A trapped particle with a non-parabolic dispersion

(a) A particle on the line has the energy K + x², with ħ = 1 and K = 4p⁴ + 4p³ + p/4, where p is its momentum. Enclose its lowest level, written E₀.
(b) As in (a), with K = 4p⁴ + 4p³ + 2p.
(c) As in (a), with K = 4p⁴ + 4p³ + 4p.

Bounds are rounded outwards (lower ones down, upper ones up). Gaps and percentages come from the rounded numbers as printed.

(a) In momentum space the trap acts as the kinetic energy and K as the potential. Renaming p as x gives H = −d²/dx² + V. Here V = 4x⁴ + 4x³ + x/4.

For real W(x), integrating ‖ψ′ + Wψ‖² by parts gives H = A†A + U, with A = d/dx + W and U = V + W′ − W². As A†A ≥ 0, E₀ ≥ inf U, and a number lies under U if the difference can be written with no negative term.

With W = ax², U = (4 − a²)x⁴ + 4x³ + (2a + 1/4)x, and inf U is largest near a = −0.396. For W = −x²/2,
  W′ = −x and W² = x⁴/4
  U = 15x⁴/4 + 4x³ − 3x/4
  U + 1/8 = 15x⁴/4 + 4x³ − 3x/4 + 1/8 = (15/4)(x² + 8x/15 − 1/6)² + (1/12)(x − 1/2)² + x²/10 ≥ 0
so E₀ ≥ −1/8 > −0.13.

With W = bx + a, U = 4x⁴ + 4x³ − b²x² + (1/4 − 2ab)x + b − a², and inf U is largest near a = 0.615 and b = 1.35. For W = 7x/5 + 3/5,
  W′ = 7/5 and W² = 49x²/25 + 42x/25 + 9/25
  U = 4x⁴ + 4x³ − 49x²/25 − 143x/100 + 26/25
  U − 2/5 = 4x⁴ + 4x³ − 49x²/25 − 143x/100 + 16/25 = 4(x² + x/2 − 3/8)² + (1/25)(x + 7/8)² + 3/64 ≥ 0
so E₀ ≥ 2/5 = 0.4.

Upper bound. The mean energy of any trial state is at least E₀. Take ψ = φ = e^(−(x + 1/3)²), so that ψ′/φ = −2x − 2/3. Averaging over the normalized φ², x is Gaussian with mean −1/3 and variance 1/4, so ⟨x⟩ = −1/3, ⟨x²⟩ = 13/36, ⟨x³⟩ = −31/108 and ⟨x⁴⟩ = 475/1296. Then
  kinetic = ⟨4x² + 8x/3 + 4/9⟩ = 13/9 − 8/9 + 4/9 = 1
  potential = ⟨4x⁴ + 4x³ + x/4⟩ = 475/324 − 31/27 − 1/12 = 19/81
and E₀ ≤ 1 + 19/81 = 100/81 < 1.24.

So 0.40 ≤ E₀ ≤ 1.24, a gap of 47% of the zero-point energy (1.79). Numerically (uncertified) E₀ ≈ 1.173. On the same scale the lower bounds −0.13 and 0.40 miss it by 73% and 43%, and the upper by 3.7%.

(b) Here V = 4x⁴ + 4x³ + 2x.

With W = ax², U = (4 − a²)x⁴ + 4x³ + (2a + 2)x, and inf U is largest near a = −1.00. For W = −x²,
  W′ = −2x and W² = x⁴
  U = 3x⁴ + 4x³
  U + 1 = 3x⁴ + 4x³ + 1 = (x + 1)²[(x − 1)² + 2x²] ≥ 0
so E₀ ≥ −1.

With W = bx² + a, U = (4 − b²)x⁴ + 4x³ − 2abx² + (2b + 2)x − a², and inf U is largest near a = 0.409 and b = −1.26. For W = 1/2 − 5x²/4,
  W′ = −5x/2 and W² = 25x⁴/16 − 5x²/4 + 1/4
  U = 39x⁴/16 + 4x³ + 5x²/4 − x/2 − 1/4
  U + 1/3 = 39x⁴/16 + 4x³ + 5x²/4 − x/2 + 1/12 = (39/16)(x² + 32x/39 − 1/8)² + 545x²/2496 + 139/3072 ≥ 0
so E₀ ≥ −1/3 > −0.34.

Upper bound. Take ψ = φ = e^(−5(x + 1/2)²/4), so that ψ′/φ = −5x/2 − 5/4. Averaging over the normalized φ², x is Gaussian with mean −1/2 and variance 1/5, so ⟨x⟩ = −1/2, ⟨x²⟩ = 9/20, ⟨x³⟩ = −17/40 and ⟨x⁴⟩ = 193/400. Then
  kinetic = ⟨25x²/4 + 25x/4 + 25/16⟩ = 45/16 − 25/8 + 25/16 = 5/4
  potential = ⟨4x⁴ + 4x³ + 2x⟩ = 193/100 − 17/10 − 1 = −77/100
and E₀ ≤ 5/4 − 77/100 = 12/25 = 0.48.

So −0.34 ≤ E₀ ≤ 0.48, a gap of 33% of the zero-point energy (2.46). Numerically (uncertified) E₀ ≈ 0.370. On the same scale the lower bounds −1.00 and −0.34 miss it by 56% and 29%, and the upper by 4.5%.

(c) Here V = 4x⁴ + 4x³ + 4x.

With W = ax², U = (4 − a²)x⁴ + 4x³ + (2a + 4)x, and inf U is largest near a = −0.833. For W = −x²,
  W′ = −2x and W² = x⁴
  U = 3x⁴ + 4x³ + 2x
  U + 19/6 = 3x⁴ + 4x³ + 2x + 19/6 = 3(x² + 2x/3 − 1/2)² + (5/3)(x + 6/5)² + 1/60 ≥ 0
so E₀ ≥ −19/6 > −3.17.

With W = bx² + a, U = (4 − b²)x⁴ + 4x³ − 2abx² + (2b + 4)x − a², and inf U is largest near a = 1.04 and b = −1.58. For W = 17/16 − 13x²/8,
  W′ = −13x/4 and W² = 169x⁴/64 − 221x²/64 + 289/256
  U = 87x⁴/64 + 4x³ + 221x²/64 + 3x/4 − 289/256
  U + 6/5 = (87/64)(x² + 128x/87 + 1/6)² + (5/87)(x + 29/40)² + 1/320 ≥ 0
so E₀ ≥ −6/5 = −1.2.

Upper bound. Take ψ = φ = e^(−3(x + 3/4)²/2), so that ψ′/φ = −3x − 9/4. Averaging over the normalized φ², x is Gaussian with mean −3/4 and variance 1/6, so ⟨x⟩ = −3/4, ⟨x²⟩ = 35/48, ⟨x³⟩ = −51/64 and ⟨x⁴⟩ = 739/768. Then
  kinetic = ⟨9x² + 27x/2 + 81/16⟩ = 105/16 − 81/8 + 81/16 = 3/2
  potential = ⟨4x⁴ + 4x³ + 4x⟩ = 739/192 − 51/16 − 3 = −449/192
and E₀ ≤ 3/2 − 449/192 = −161/192 < −0.83.

So −1.20 ≤ E₀ ≤ −0.83, a gap of 12% of the zero-point energy (3.06). Numerically (uncertified) E₀ ≈ −0.943. On the same scale the lower bounds −3.17 and −1.20 miss it by 73% and 8.4%, and the upper by 3.7%.